Bounds on HeH₄⁴⁺ (regular pentagon, R = 2 bohr) carried over from other molecules

Two electrons move in the continuum around fixed nuclei: He, H(1), H(2), H(3) and H(4) go round a regular pentagon of side R, where R = 2. In atomic units Ĥ = h₁ + h₂ + 1/r₁₂, with h = −∇²/2 − 2/r_He − 1/r_H(1) − 1/r_H(2) − 1/r_H(3) − 1/r_H(4). Energies omit the nuclear repulsion, 3·1/2 + 2·2/2 + 3·1/3.236 + 2·2/3.236 ≈ 5.663. The point group is C2v, with He at (0, 0, 1.42), H(1) at (0, 1.62, 0.24) and H(2) at (0, 1.00, −1.66) and the others placed by symmetry. How well do certified results for other charges and sizes bound the energy E of its lowest singlet and triplet, with no new integral?

Bounds are rounded outwards (lower ones down, upper ones up), with L/κ and its weighted sum rounded down and the cost of missing charge up. Percentages come from the printed numbers.

Let another molecule have the certified lower bound L, and fit on some of these centres when enlarged κ times. Scaling gives κT − ΣZ/r + 1/r₁₂ ≥ L/κ with its charges Z, where T is the kinetic energy. Averaging over equivalent placings shares those charges out. From a library of solved molecules of comparable charge and size, a linear program picks some, with weights w that use no more repulsion than Ĥ has (Σw ≤ 1), and leave a share t = 1 − Σwκ ≥ 0 of T. If charges totalling z are missing once w is rounded down, they and tT are bounded like a hydrogenic atom, which costs z²/t for singlets and 5z²/(8t) for triplets. Then E is at least Σ wL/κ less that cost. Each row names a molecule, its charges and the centres that it is put on, and κ is the first two centres' distance here over that in the molecule (rounded up if irrational). The linear program is run with molecules of up to two, four and then five centres, and a run is left out if it closes under a tenth of the remaining gap to the direct upper bound below.

singlets of diatomics | L | κ | Z at He | Z at H(1) | Z at H(2) | L/κ | w
Li₂⁴⁺ (3, 3) on He, H(2) | −10.670 | 3.236068/3 ≈ 1.07869 | 3 | 0 | 1.5 | −9.892 | 0.27
Be₂⁶⁺ (4, 4) on He, H(2) | −18.805 | 3.236068/2.5 ≈ 1.29443 | 4 | 0 | 2 | −14.528 | 0.297
Be₂⁶⁺ (4, 4) on H(1), H(4) | −18.805 | 3.236068/2.5 ≈ 1.29443 | 0 | 4 | 0 | −14.528 | 0.25
weighted sum |  | 0.99929951 | 1.998 | 1 | 0.999 | −10.6177 | 0.817

With z = 0.002 + 2·0.001 and t = 0.00070049, E ≥ −10.6177 − 0.0229 = −10.6406.

singlets of up to five centres | L | κ | Z at He | Z at H(1) | Z at H(2) | L/κ | w
H₅³⁺ (1, 1, 1, 1, 1) on He, H(1), H(2), H(3), H(4) | −3.217 | 2/3 = 2/3 | 1 | 1 | 1 | −4.826 | 0.5
LiH₄⁵⁺ (3, 1, 1, 1, 1) on He, H(1), H(2), H(3), H(4) | −11.670 | 2/1.5 = 4/3 | 3 | 1 | 1 | −8.753 | 0.5
weighted sum |  | 1 | 2 | 1 | 1 | −6.7895 | 1

No charge is missing, so E ≥ −6.7895. From above, the library's best singlet trial function for this shape, that of LiH₄⁵⁺ (3, 1, 1, 1, 1) on He, H(1), H(2), H(3), H(4), with κ = 4/3, has T ≤ 7.101, 1/r₁₂ ≤ 1.526 and Σ1/r ≥ 5.268 at He, 1.387 at H(1)/H(4) and 0.857 at H(2)/H(3), so E ≤ 7.101/(4/3)² + (1.526 − 2·5.268 − 2·1.387 − 2·0.857)/(4/3) ≤ −6.129.

triplets of diatomics | L | κ | Z at He | Z at H(1) | Z at H(2) | L/κ | w
Li₂⁴⁺ (3, 3) on He, H(2) | −10.670 | 3.236068/3 ≈ 1.07869 | 3 | 0 | 1.5 | −9.892 | 0.27
Be₂⁶⁺ (4, 4) on He, H(2) | −18.805 | 3.236068/2.5 ≈ 1.29443 | 4 | 0 | 2 | −14.528 | 0.297
Be₂⁶⁺ (4, 4) on H(1), H(4) | −18.805 | 3.236068/2.5 ≈ 1.29443 | 0 | 4 | 0 | −14.528 | 0.25
weighted sum |  | 0.99929951 | 1.998 | 1 | 0.999 | −10.6177 | 0.817

With z = 0.002 + 2·0.001 and t = 0.00070049, E ≥ −10.6177 − 0.0143 = −10.6320.

triplets of up to five centres | L | κ | Z at He | Z at H(1) | Z at H(2) | L/κ | w
H₅³⁺ (1, 1, 1, 1, 1) on He, H(1), H(2), H(3), H(4) | −3.121 | 2/3 = 2/3 | 1 | 1 | 1 | −4.682 | 0.5
LiH₄⁵⁺ (3, 1, 1, 1, 1) on He, H(1), H(2), H(3), H(4) | −10.075 | 2/1.5 = 4/3 | 3 | 1 | 1 | −7.557 | 0.5
weighted sum |  | 1 | 2 | 1 | 1 | −6.1195 | 1

No charge is missing, so E ≥ −6.1195. From above, the library's best triplet trial function for this shape, that of LiH₄⁵⁺ (3, 1, 1, 1, 1) on He, H(1), H(2), H(3), H(4), with κ = 4/3, has T ≤ 5.680, 1/r₁₂ ≤ 0.569 and Σ1/r ≥ 3.636 at He, 1.415 at H(1)/H(4) and 1.289 at H(2)/H(3), so E ≤ 5.680/(4/3)² + (0.569 − 2·3.636 − 2·1.415 − 2·1.289)/(4/3) ≤ −5.888.

Solving this system directly shows the losses. In brackets is each bound's distance from the direct upper bound, relative to the ionization energy (the ion's ground energy, from a separate trial function, less this level's upper bound: −3.657 + 6.316 = 2.659 for ¹A₁, −3.657 + 5.960 = 2.303 for ³A₁):

spin | direct enclosure | direct, without electron repulsion | carried lower bounds | carried upper bound
singlet | [−6.317037, −6.316921] | −7.318 (38%) | −10.6406 (163%), −6.7895 (18%) | −6.129 (7.1%)
triplet | [−5.960362, −5.960249] | −6.376 (18%) | −10.6320 (203%), −6.1195 (6.9%) | −5.888 (3.1%)

The carried bounds alone put the triplet at least 0.0095 above the singlet.